Sturm sequences for five atoms in a Kerr cavity with five excitations

A boson a and a spin 5/2 have H = Ua†²a² + δa†a + g(a†S⁻ + aS⁺), with a†a + Sᶻ = 5/2. Enclose the two lowest levels E₀ and E₁ for
  (a) U = 2, δ = 1, g = 1
  (b) U = 2, δ = −3, g = 1
  (c) U = −2, δ = 8, g = 1
  (d) U = 2, δ = −3, g = 2

Bounds are rounded outwards (lower ones down, upper ones up), and square roots are rounded up. Percentages come from the rounded numbers as printed, and are rounded up.

(a) In the states with k photons, for k = 0 to 5, H is tridiagonal, and the squared element from k to k + 1 is cₖ = g²(k + 1)(5 − k)(k + 1). The diagonal is d = (0, 1, 6, 15, 28, 45), and c = (5, 16, 27, 32, 25). With √c ≤ (2.3, 4, 5.2, 5.7, 5), Gershgorin gives E₀ ≥ −5.3. Gaussian elimination writes H − E as a sum of squares, weighted by the pivots q₀ = d₀ − E and qₖ₊₁ = dₖ₊₁ − E − cₖ/qₖ. By Sylvester's law of inertia, as many are negative as there are levels below E. They are exact fractions, shown rounded:
E | pivots (rounded) | levels below E
−3 | 3.00, 2.33, 2.14, 5.40, 25.07, 47.00 | 0
−2.9 | 2.90, 2.18, 1.55, 0.44, −41.45, 48.50 | 1
0.9 | −0.90, 5.66, 2.27, 2.21, 12.62, 42.12 | 1
1 | −1.00, 5.00, 1.80, −1.00, 59.00, 43.58 | 2
So −3 < E₀ < −2.9 and 0.9 < E₁ < 1. E₁ − E₀ is 3.9 to within 2.6%.

(b) The diagonal is d = (0, −3, −2, 3, 12, 25), and c = (5, 16, 27, 32, 25). With √c ≤ (2.3, 4, 5.2, 5.7, 5), Gershgorin gives E₀ ≥ −11.2.
E | pivots (rounded) | levels below E
−8.3 | 8.30, 4.70, 2.89, 1.97, 4.06, 27.14 | 0
−8.2 | 8.20, 4.59, 2.71, 1.25, −5.34, 37.88 | 1
−2.7 | 2.70, −2.15, 8.14, 2.38, 1.26, 7.88 | 1
−2.6 | 2.60, −2.32, 7.49, 1.99, −1.45, 44.86 | 2
So −8.3 < E₀ < −8.2 and −2.7 < E₁ < −2.6. E₁ − E₀ is 5.6 to within 1.8%.

(c) The diagonal is d = (0, 8, 12, 12, 8, 0), and c = (5, 16, 27, 32, 25). With √c ≤ (2.3, 4, 5.2, 5.7, 5), Gershgorin gives E₀ ≥ −5.
E | pivots (rounded) | levels below E
−3 | 3.00, 9.33, 13.29, 12.97, 8.53, 0.07 | 0
−2.9 | 2.90, 9.18, 13.16, 12.85, 8.41, −0.07 | 1
−0.7 | 0.70, 1.56, 2.42, 1.56, −11.75, 2.83 | 1
−0.6 | 0.60, 0.27, −47.40, 13.17, 6.17, −3.45 | 2
So −3 < E₀ < −2.9 and −0.7 < E₁ < −0.6. E₁ − E₀ is 2.3 to within 4.4%.

(d) The diagonal is d = (0, −3, −2, 3, 12, 25), and c = (20, 64, 108, 128, 100). With √c ≤ (4.5, 8, 10.4, 11.4, 10), Gershgorin gives E₀ ≥ −20.4.
E | pivots (rounded) | levels below E
−15.7 | 15.70, 11.43, 8.10, 5.36, 3.84, 14.66 | 0
−15.6 | 15.60, 11.32, 7.95, 5.01, 2.04, −8.52 | 1
−6.1 | 6.10, −0.18, 362.27, 8.80, 3.56, 2.99 | 1
−6 | 6.00, −0.33, 196.00, 8.45, 2.85, −4.08 | 2
So −15.7 < E₀ < −15.6 and −6.1 < E₁ < −6. E₁ − E₀ is 9.6 to within 1.1%.